Inner projections for two particles on a 3-sphere, with Rydberg-dressed repulsion

Two spin-½ fermions on the surface of a 3-sphere in ℝ⁴ have H = −½(∇₁² + ∇₂²) + V, with V = 5/(1 + r⁶) along the chord r, for unit radius. E is the second level of symmetry ³D°, whose states are functions of r times (x₁y₂ − x₂y₁)(z₁ + z₂) + (x₁z₂ − x₂z₁)(y₁ + y₂).

Bounds are rounded outwards (lower ones down, upper ones up). Gaps come from the printed numbers.

Write the state as f(r) times the free state with orbital momenta 1 and 2. On f, H = 11/2 + K + V, and means ⟨…⟩ have the weight r⁴(4 − r²)^(5/2) on [0, 2]. Here Krᵏ = ¼k(k + 10) rᵏ − k(k + 3) rᵏ⁻², so Kr² = −10 + 6r² and Kr³ = −18r + (39/4)r³. Its levels are 0, 6, 14, 24, … ⟨Krᵏ⟩ = 0 and ⟨r⟩ = μ = (8192/2079)/π ≈ 1.254254 give ⟨r²⟩ = 5/3, ⟨r³⟩ = (24/13)μ, ⟨r⁴⟩ = 10/3, ⟨r⁵⟩ = (256/65)μ, ⟨r⁶⟩ = 15/2, ⟨r⁷⟩ = (2048/221)μ, ⟨r⁸⟩ = 55/3, ⟨r⁹⟩ = (98304/4199)μ, ⟨r¹⁰⟩ = 143/3, ⟨r¹¹⟩ = (262144/4199)μ and ⟨r¹²⟩ = 130.

Schwarz's inequality gives V ≥ |g⟩⟨g|/⟨g²/V⟩ for any g. Choosing g = (K − ε)f makes this weaker repulsion solvable: it lifts as many of K's levels above ε as the quadratic form G = ⟨fg⟩ + ⟨g²/V⟩ has negative directions. Try f = 1 − (3/5)r², with Kf = 6 − (18/5)r² and 1/V = (1 + r⁶)/5:
⟨f²⟩ = ⟨1 − (6/5)r² + (9/25)r⁴⟩ = 1 − 2 + 6/5 = 1/5
⟨(1 + r⁶)f²⟩ = ⟨1 − (6/5)r² + (9/25)r⁴ + r⁶ − (6/5)r⁸ + (9/25)r¹⁰⟩ = 143/50.
So G = (143/250)(ε − 6)² − (1/5)(ε − 6), negative from 6.000 to 6.350. Hence E − 11/2 ≥ 6.349.

At ε = 7.745, one of two levels must be lifted:
f = 1 + 0.153r² − 0.497r³
g = −9.275 + 8.946r − 0.266985r² − 0.996485r³
⟨fg⟩ ≈ −0.668625
⟨g²/V⟩ ≈ 0.668353.
G ≈ −0.000272 < 0, so E − 11/2 ≥ 7.745. Bazley's projection on 2, 3, 4, 8 and 16 of K's eigenfunctions gives 6.780, 7.630, 7.795, 7.80993 and 7.810181763.

Building f from the first n of 1, r², r³, …, with Rayleigh–Ritz in the same, encloses E − 11/2. Gaps are relative to V's shift of this level, about 1.81.
n | lower | upper | gap | time
3 | 7.745 | 7.814 | 3.8% | 10 ms
4 | 7.763 | 7.813 | 2.8% | 20 ms
6 | 7.8068 | 7.8103 | 0.19% | 30 ms
8 | 7.80988 | 7.81019 | 0.017% | 50 ms
12 | 7.8101770 | 7.8101819 | 0.00027% | 0.097 s
16 | 7.81018169 | 7.81018185 | 8.8×10⁻⁶% | 0.15 s
24 | 7.81018184226 | 7.81018184236 | 5.5×10⁻⁹% | 0.35 s
So 13.31018184226 ≤ E ≤ 13.31018184236.